A Landau-level droplet of seven spin-polarized fermions at L = 55 with inverse-square repulsion: bounds from smaller clusters

Seven spin-polarized fermions in the plane are restricted to one Landau level, with orbitals of angular momentum 0, 1, 2, … and total angular momentum L = 55, which leaves 3,120 states. A pair of relative angular momentum m (odd) has the energy V_m = 1/m, which is 1/r² in the lowest level, scaled. Bound the least interaction energy E.

Bounds are rounded outwards (lower ones down, upper ones up), the certificate's constant down, and the first term of each S(x) up. Gaps come from the printed numbers.

The energy is Σ V_m n_m, where n_m ≥ 0 is the mean number of pairs with that m, so conditions on the n_m bound it from below. The m of the 21 pairs sum to 7/2 times the part of L that isn't in the centre of mass, so Σ m n_m ≤ 7·55/2 = 192.5, a mean m ≤ 55/6. The optimum, on the convex hull of V_m, is n₉ = 19.25 and n₁₁ = 1.75, with V₉ = 1/9 and V₁₁ = 1/11, so E ≥ 19.25·(1/9) + 1.75·(1/11) → 2.29.

The guiding-centre structure factor at wave number √x is a mean square. Averaged over directions, that says S(x) = 3.5 exp(x/2) + Σ n_m L_m(x) ≥ 0, with Laguerre's L_m. With the first term rounded up, that optimum has S(0.4) ≈ 4.28 + 19.25·(−0.492) + 1.75·(−0.445) ≈ −6.0. Imposing it at 19 points up to x = 5 gives 3.33, at n₃ ≈ 1.36, n₅ ≈ 12.26, n₁₇ ≈ 6.56 and n₁₉ ≈ 0.818 (rounded afterwards). The rounded certificate is V_m ≥ 0.4024 − 0.0187 m + 0.31 L_m(0.4) + 0.0339 L_m(1) for m = 1, 3, …, 55, so E ≥ 21·0.4024 − 0.0187·192.5 − 0.31·4.28 − 0.0339·5.78 ≥ 3.32. The unrounded certificate, which isn't printed, proves the stronger 3.33.

Clusters give another bound. Let e_k(M) be the least energy of k particles with angular momentum M. Any k of the seven have the same energy per pair as the whole, and a mean internal M ≤ 55(k − 1)/6, so the lower convex hull of e_k over all M ≤ 55 bounds that energy. Only M near the mean are listed, but the hull also takes in the others, bounded by diagonalization or by the hull for k − 1.
k = 3, mean M ≤ 55/3: for M = 14 to 23, e₃ ≥ 0.5452, 0.4305, 0.4305, 0.4269, 0.3541, 0.3541, 0.3525, 0.3007, 0.3007, 0.2997. The hull rests on M = 18 and 21, so E ≥ (21/3)·[(8/9)·0.3541 + (1/9)·0.3007] ≥ 2.43.
k = 4, mean M ≤ 55/2: for M = 23 to 32, e₄ ≥ 1.026, 1.0003, 0.9858, 0.8515, 0.8515, 0.836, 0.8281, 0.7266, 0.7266, 0.7149. The hull rests on M = 26 and 30, so E ≥ (21/6)·[(5/8)·0.8515 + (3/8)·0.7266] ≥ 2.81.

From above, the best single configuration, in the orbitals 0, 6, 7, 9, 10, 11, 12, has n₁, n₃, …, n₁₅ ≈ 2.39, 3.56, 3.50, 2.16, 1.32, 1.28, 1.58, 1.50 and, from all its unrounded n_m, E ≤ 5.27. Diagonalization gives 0.90, 4.81, 3.24, 2.16, 1.83, 1.74, 1.64, 1.38 and E ≤ 4.21.
bound | largest matrix | E ≥ | gap/4.21 | time
pairs | 1 | 2.29 | 46% | –
pairs and S(x) | 1 | 3.33 | 21% | 20 ms
k = 3 | 44 | 2.43 | 42% | 10 ms
k = 4 | 351 | 2.81 | 33% | 0.1 s

For L = 52 to 57, the best of these methods, rerun at each L, put E in [3.54, 4.32], [3.46, 4.31], [3.39, 4.26], [3.33, 4.21], [3.26, 3.89], [3.20, 3.78].